Spin conditions in density-matrix bounds: bromoallene (H₂CCCHBr) with its H1–C1–C3–Br dihedral at 40°, (4e, 4o)

The model geometry is Cs, with these bond lengths in Å: C1–C2 1.31; C2–C3 1.31; C3–Br 1.89; C1–H1, C1–H2 1.09; C3–H3 1.09. Angles: C1–C2–C3 180°, Br–C3–C2 123°, H1–C1–C2 121°, H3–C3–C2 123°. Dihedrals: H1–C1–C3–Br −90°, H3–C3–C1–H1 90°. From there the two halves turn rigidly about C1–C3, until the dihedral H1–C1–C3–Br is 40°. H is the Coulomb Hamiltonian of 4 electrons in the 4 natural orbitals of a CASSCF/def2-SVP solution, averaged equally over triplet and singlet, with 26 inner orbitals kept full. This finite model is defined by its integrals in double precision, and its lower bounds say nothing about the continuum.

Orbitals (main atomic weights):
1: π(C–C); C1/C3 2p 50%, C2 2p 49%
2: mixed; C1/C3 2p 52%, C2 2p 39%
3: nonbonding; C2 2p 44%, C1 2p 24%, C3 2p 21%
4: π*(C–C); C2 2p 49%, C1 2p 25%

The determinant Φ with occupations |2110⟩ and unpaired spins up lies at −2687.1933 hartree. E is H's lowest triplet eigenvalue, in millihartree (mEh) from there, and −E will be called the correlation energy. How much does each way of imposing the spin tighten the lower bound, and can the bounds order the triplet and the singlet of this H?

Energy bounds are rounded outwards (lower ones down, upper ones up). The gaps and percentages that follow come from the printed numbers, and are rounded up where marked ≤.

⟨H⟩ is linear in the one- and two-electron density matrices (the moments), so its minimum under conditions that every state obeys is a lower bound, here certified in interval arithmetic. The minimizing moments are called the optimum. With annihilators a, occupations n = a†a and their total N, ⟨B†B⟩ ≥ 0 for any linear combination B of monomials aa (D), a†a† (Q) or a†a (G). For aaa (T1) or a†aa (T2), the three-electron terms cancel in ⟨B†B + BB†⟩ ≥ 0. T2′ is ⟨B†B + CC†⟩ ≥ 0, where C is of type a†aa and B adds single annihilators to it.

Full CI (15 triplet functions) gives a state Ψ with the leading weights |2110⟩ 0.924, |1201⟩ 0.029, |1111⟩ 0.019, |0112⟩ 0.016, |1021⟩ 0.011 and occupations 1.908, 1.017, 0.983, 0.092. Ψ proves E ≤ −39.380 and is numerically exact, so a lower bound's gap to that is its own slack. The lowest singlet (led by |2200⟩ 0.888, |2020⟩ 0.047) is at most −112.339 and the lowest quintet (led by |1111⟩ 1.00) is at most 206.9.

With only ⟨X(N − 4)⟩ = 0, for X = 1 or a†a, every spin is admitted, so the singlet caps the bound at −112.339. ⟨X(S_z − 1)⟩ = 0 admits every S ≥ 1. ⟨S²⟩ = 2 on spin-averaged moments admits mixtures, such as 2/3 singlet and 1/3 quintet (2/3×0 + 1/3×6 = 2). Those trial states give 2/3×(−112.339) + 1/3×206.9 ≈ −5.9, which is above E, so this mixture does no harm. One can also fix ⟨S²⟩ together with any S_z of the triplet. In the top component, S_z = 1, which is Ψ's and has 3 ↑ and 1 ↓ electrons, ⟨S₋S₊⟩ = 2 − 1×2 = 0, so ⟨XS₊⟩ = 0 as well.

Lower bounds on E, with gaps over the correlation energy:
imposed | moments | DQG | DQG+T1 | DQG+T1+T2′ | seconds | ⟨S²⟩ at DQG
no spin | 86 | −115.5 (193%) | −112.6 (186%) | −112.4 (185%) | 0.02/0.03/0.08 | 0.05
S², averaged | 86 | −47.11 (20%) | −41.171 (4.5%) | −40.412 (2.6%) | 0.02/0.03/0.08 | 2.00
S_z = 1 alone | 198 | −39.382 (≤ 0.0051%) | −39.382 (≤ 0.0051%) | −39.382 (≤ 0.0051%) | 0.07/0.08/0.2 | 2.00
S², S_z = 0 | 198 | −45.75 (16%) | −40.273 (2.3%) | −40.058 (1.7%) | 0.05/0.08/0.3 | 2.00
S², S_z = 1, S₊ | 198 | −39.381 (≤ 0.0026%) | −39.381 (≤ 0.0026%) | −39.381 (≤ 0.0026%) | 0.07/0.07/0.2 | 2.00

The top component closes 99.99% of the averaged DQG gap. In a true triplet, the projection theorem gives that component's n↑, n↓ = n/2 ± 1/2 ⟨s·S⟩ for an orbital with occupation n and spin s. At the DQG optima (uncertified):
orbital | n↑, n↓ in Ψ | top component | averaged n | averaged ⟨s·S⟩ | implied n↑, n↓
1 | 0.979, 0.929 | 0.979, 0.929 | 1.885 | 0.049 | 0.967, 0.918
2 | 0.982, 0.035 | 0.982, 0.035 | 1.055 | 0.947 | 1.001, 0.054
3 | 0.968, 0.015 | 0.968, 0.015 | 0.945 | 0.956 | 0.951, −0.006
4 | 0.071, 0.021 | 0.071, 0.021 | 0.115 | 0.048 | 0.082, 0.034
No triplet has n₃↓ = −0.006.

With averaged moments, the DQG optimum violates T1, for example on orbitals 1 [π(C–C)], 2 [mixed], 3 [nonbonding] and 4 [π*(C–C)]. Take B₁ = a₃↑a₂↑a₁↓ and B₂ = a₄↑a₂↓a₂↑ (braces are anticommutators).
rounded mean of | averaged Ψ | DQG
{B₁†, B₁} = n₁↓n₂↑n₃↑ + (1−n₁↓)(1−n₂↑)(1−n₃↑) = 1 − n₁↓ − n₂↑ − n₃↑ + n₁↓n₂↑ + n₁↓n₃↑ + n₂↑n₃↑ | 0.323 | 0.312
{B₂†, B₂} = n₂↑n₂↓n₄↑ + (1−n₂↑)(1−n₂↓)(1−n₄↑) | 0.020 | −0.003
{B₁†, B₂} = −[n₂↑ + (1−n₂↑)]a†₁↓a†₃↑a₄↑a₂↓ = −a†₁↓a†₃↑a₄↑a₂↓ | 0.059 | 0.055
The last column's −0.003 for B₂ is already impossible, and the cross term makes it worse. For B = B₁ − 4B₂, ⟨B†B + BB†⟩ = 0.312 − 16×0.003 − 8×0.055 = −0.176, against 0.171 in the averaged Ψ.

With averaged moments, the DQG optimum violates T2, for example on orbitals 1 [π(C–C)], 2 [mixed], 3 [nonbonding] and 4 [π*(C–C)]. Take B₁ = a†₄↑a₃↑a₂↑ and B₂ = a†₁↓a₂↓a₂↑.
rounded mean of | averaged Ψ | DQG
{B₁†, B₁} = n₂↑n₃↑(1−n₄↑) + (1−n₂↑)(1−n₃↑)n₄↑ = n₄↑ + n₂↑n₃↑ − n₂↑n₄↑ − n₃↑n₄↑ | 0.323 | 0.312
{B₂†, B₂} = (1−n₁↓)n₂↑n₂↓ + n₁↓(1−n₂↑)(1−n₂↓) | 0.020 | −0.003
{B₁†, B₂} = [n₂↑ + (1−n₂↑)]a†₁↓a†₃↑a₄↑a₂↓ = a†₁↓a†₃↑a₄↑a₂↓ | −0.059 | −0.055
The last column's −0.003 for B₂ is already impossible, and the cross term makes it worse. For B = B₁ + 4B₂, ⟨B†B + BB†⟩ = 0.312 − 16×0.003 − 8×0.055 = −0.176, against 0.171 in the averaged Ψ.

The singlet is bounded with averaged moments and ⟨S²⟩ = 0. With the top component's bounds and the two trial energies, that encloses its height above the triplet.
conditions | singlet ≥ | at least | at most
DQG | −114.175 | −114.175 − (−39.380) = −74.795 | −112.339 − (−39.381) = −72.958
DQG+T1 | −112.498 | −112.498 − (−39.380) = −73.118 | −112.339 − (−39.381) = −72.958
DQG+T1+T2′ | −112.346 | −112.346 − (−39.380) = −72.966 | −112.339 − (−39.381) = −72.958
DQG proves that the singlet is the lower of the two in these orbitals, and the last rung pins the splitting to a width of 0.008, or 0.011% of the trial energies' difference.